Anticommutation bounds for the XY model on an 8-site fragment of the triangular lattice

With Pauli matrices X, Y, Z on 8 sites, H is the sum of
2XᵢXⱼ + YᵢYⱼ on i–j = 1–2, 1–5, 1–6, 2–3, 2–6, 3–4, 3–7, 4–7, 4–8, 5–6, 7–8
Bound its lowest eigenvalue E₀.

Bounds, including those on the stars' eigenvalues, are rounded outwards (lower ones down, upper ones up). Percentages come from the printed bounds.

The 22 terms alone give E₀ ≥ −11×2 − 11×1 = −33. If strings P anticommute in pairs, (Σ cP)² = Σ c². Split H into such groups, and add up their minima:
  2X₁X₂ + Y₂Y₃ ≥ −√5
  Y₁Y₂ + 2X₁X₆ ≥ −√5
  2X₁X₅ + Y₁Y₆ ≥ −√5
  Y₁Y₅ + 2X₅X₆ ≥ −√5
  2X₂X₃ + Y₂Y₆ ≥ −√5
  2X₂X₆ + Y₅Y₆ ≥ −√5
  2X₃X₄ + Y₄Y₇ ≥ −√5
  Y₃Y₄ + 2X₄X₈ ≥ −√5
  2X₃X₇ + Y₇Y₈ ≥ −√5
  Y₃Y₇ + 2X₇X₈ ≥ −√5
  2X₄X₇ + Y₄Y₈ ≥ −√5
So E₀ ≥ −11×√5 ≥ −24.597.

Or split H into stars, each with half of each of one site's bonds. Their lowest eigenvalues are at least −3.233 for {1,2,3,4,6,7} and −2.237 for {5,8}, so E₀ ≥ −23.872.

From above, take a stabilizer state with X₁X₂ = X₁X₅ = X₂X₃ = X₂X₆ = X₃X₄ = X₃X₇ = X₄X₈ = −1. Then X₅X₆ = X₁X₂·X₁X₅·X₂X₆ = −1, X₇X₈ = X₃X₄·X₃X₇·X₄X₈ = −1, X₁X₆ = X₁X₂·X₂X₆ = +1 (frustrated) and X₄X₇ = X₃X₄·X₃X₇ = +1 (frustrated). The other 11 terms average 0, as each anticommutes with one of these (Y₁Y₂ with X₁X₅, Y₁Y₅ with X₁X₂, Y₁Y₆ with X₁X₂, Y₂Y₃ with X₁X₂, Y₂Y₆ with X₁X₂, Y₃Y₄ with X₂X₃, Y₃Y₇ with X₂X₃, Y₄Y₇ with X₃X₄, …). So E₀ ≤ −9×2 + 2×2 = −14.

Diagonalization certifies −15.59290 ≤ E₀ ≤ −15.59289. Relative to that upper bound, the groups are 58% off, the stars 53% and the stabilizer state 10%. A moment bound minimizes ⟨H⟩ requiring only ⟨O†O⟩ ≥ 0, for O in the span of 1 and:
  the 24 single Paulis (30 moments after symmetry): E₀ ≥ −21.001, 35% off
  the 22 terms, knowing only which anticommute (Lovász): E₀ ≥ −24.597, 58% off
  the terms, with their true products (49 moments): E₀ ≥ −16.421, 5.3% off
  + all strings on a site or bond (171 moments, 0.1 s): E₀ ≥ −15.779, 1.2% off
  + products of touching terms (264 moments, 0.3 s): E₀ ≥ −15.5964, 0.023% off
  + products of any two terms (468 moments, 2 s): E₀ ≥ −15.59290, <0.001% off

Uncertified means of each type of term:
term | Lovász | last relaxation | a ground state
XX | −0.894 | −0.565 | −0.565
YY | −0.447 | −0.288 | −0.288